Exactly solvable pieces for the spin-1 Heisenberg model on the pendant-spin hyperkagome lattice, J = (1, 1)

Spins 1 sit on the infinite hyperkagome lattice with one extra site hanging from every site. Its 3D cell has twelve sites (A1 to A6, B1 to B6), and A4(0,1,0) is A4 shifted by (0,1,0) cells. Each cell's 18 bonds form two symmetry classes:
class 1, J₁ = 1: A1–A2, A1–A3, A1–A4, A1–A5, A2–A4(0,1,0), A2–A5, A2–A6(0,1,0), A3–A4, A3–A5(0,0,1), A3–A6(−1,0,0), A4–A6, A5–A6(−1,0,−1) (making a connected net)
class 2, J₂ = 1: A1–B1, A2–B3, A3–B5, A4–B4, A5–B2, A6–B6 (to the pendant sites, making dimers)
H = Σ J Sᵢ·Sⱼ counts each bond once, with ħ = 1. Bound the ground-state energy per site, e.

Decimal bounds are rounded outwards (lower ones down, upper ones up). Gaps and percentages come from the printed numbers.

Let cₖ be the mean of ⟨S·S⟩ over class k. The classes have 1 and 1/2 bonds per site, so e = c₁ + (1/2)c₂. An operator inequality on a small piece, averaged over its symmetry copies, constrains c₁ and c₂ in any state. Minimizing e under such constraints gives a lower bound. A piece's sites are numbered as listed, and a sum of spins shares its letter with its quantum number.

Single bonds allow −2 ≤ c₁, c₂ ≤ 1, so e ≥ −3, with the optimum c = (−2, −2).

Stars.
(a) On the three-arm star {A1, A2, A3, B1}, K = S₂+S₃+S₄ and T = S₁+K give S₁·K = (1/2)T(T+1) − (1/2)K(K+1) − 1, with minimum −4 at (K, T) = (3, 2) (next −3 at (2, 1), then −2 at (1, 0)). Its bonds 1–2, 1–3 (class 1) and 1–4 (class 2) give 2c₁ + c₂ ≥ −4, which the last optimum's −6 violates.
By (a), e = (1/2)(2c₁ + c₂) ≥ −2, now at c = (−1, −2).

Simplices.
(b) On the triangle {A1, A2, A5}, T = S₁+S₂+S₃ gives S₁·S₂ + S₁·S₃ + S₂·S₃ = (1/2)T(T+1) − 3, with minimum −3 at T = 0 (next −2 at 1, then 0 at 2). Its three bonds of class 1 give 3c₁ ≥ −3, which the last optimum's −3 just meets.
They gain nothing, as c = (−1, −2) still satisfies the one inequality kept for these pieces.

Pieces with weighted inner bonds.
(c) On the tailed triangle {A1, B1, A2, A5}, K = S₃+S₄, L = S₂+K and T = S₁+L give 2S₁·L + S₃·S₄ = T(T+1) − L(L+1) + (1/2)K(K+1) − 4, with minimum −7 at (K, L, T) = (1, 2, 1) and (2, 3, 2) (next −6 at (0, 1, 0)). Its bonds 1–3, 1–4, 3–4 (class 1) and 1–2 (class 2), counted with their weights, give 5c₁ + 2c₂ ≥ −7, which the last optimum's −9 violates.
By c₂ ≥ −2 and (c), e = (1/10)c₂ + (1/5)(5c₁ + 2c₂) ≥ −1/5 − 7/5 = −8/5, now at c = (−3/5, −2).

Trial states give upper bounds.
Point the spins in a plane, with A1 at 0°, A2 at 120°, A3 at 120°, A4 at 240°, A5 at 240°, A6 at 0°, B1 at 180°, B2 at 60°, B3 at 300°, B4 at 60°, B5 at 300°, B6 at 180° in every cell. Then c₁ = cos 120° and c₂ = cos 180°, so e ≤ −1.
Put A4, A5, B1, B3, B5 and B6 down and A1, A2, A3, A6, B2 and B4 up in every cell. Then 8 of 12 and 6 of 6 bonds are antiparallel, so c = (−1/3, −1) and e ≤ −5/6 < −0.8333.
On each antiparallel bond, with i up and j down, now apply exp(−2iθ SˣᵢSʸⱼ), and write s = sin θ, u = cos θ. These gates commute, and a partner of spin S shortens a site's mean spin by u^(2S). Summing 2S over a site's partners gives m = 6 (A1, A2, A3, A6), 10 (A4, A5) and 2 (B1, B2, B3, B4, B5, B6). With g = uᵐ⁻¹, a gated bond's ⟨S·S⟩ is multiplied by gᵢgⱼ + s(gᵢ + gⱼ), and any other's by u^(2S) for each partner that its ends don't share:
  c₁ = (1/3)u⁸ − (2/3)u¹⁴ − (2/3)su⁵ − (2/3)su⁹
  c₂ = −(2/3)u⁶ − (1/3)u¹⁰ − su − (2/3)su⁵ − (1/3)su⁹
At s = 0.2, c ≈ (−0.4492, −1.2335) and e ≤ −1.0659.
Or isolate the bonds {A1, B1}, {A2, B3}, {A3, B5}, {A4, B4}, {A5, B2} and {A6, B6}, repeated in every cell. Rotation-averaged ground states make all other bonds vanish. So e ≤ (−6 × 2)/12 = −1.

Each row keeps the pieces above it, except in the last column. Gaps run from the exact fractions above to the −1.0659 of the gated state, relative to its magnitude.
pieces added | inequalities kept for these pieces (the strongest for each left side) | e ≥ | gap | e ≥ from these and single bonds
single bonds | 4 | −3.0000 | 181% | −3.0000
stars | 5 | −2.0000 | 88% | −2.0000
simplices | 1 | −2.0000 | 88% | −2.0000
pieces with weighted inner bonds | 13 | −1.6000 | 50% | −1.6000
The last column also rests on:
  for simplices, e = (1/2)c₂ + (1/3)(3c₁) ≥ −1 − 1 = −2
Of the inequalities kept in all rows together, 16 aren't printed above, as no bound in the table needs them.

So −1.6000 ≤ e ≤ −1.0659. The gated state leaves slack 0.7665 in c₂ ≥ −2 and 2.2870 in (c). Multiplied by 1/10 and 1/5, that is 14% and 86% of the gap of 0.5341. With e ≤ −1.0659, the inequalities above force −1.000 ≤ c₁ ≤ −0.065; c₂ ≤ −0.131.

Varying J₂ alone also uses:
  10c₁ ≥ −8, from weights 2 (1–2, 1–3, 1–4, 1–5) and 1 (2–3, 4–5) on the bow tie {A1, A2, A5, A3, A4}
  10c₁ + 2c₂ ≥ −10, from weights 2 (1–2, 1–3, 1–4, 1–5, 1–6) and 1 (3–4, 5–6) on the 6-site piece {A1, B1, A2, A5, A3, A4}
The bound is then a broken line:
J₂ | optimal c | e ≥
0 to 2/5 | (−4/5, −1) | −4/5 − (1/2)J₂
2/5 to 2 | (−3/5, −2) | −3/5 − J₂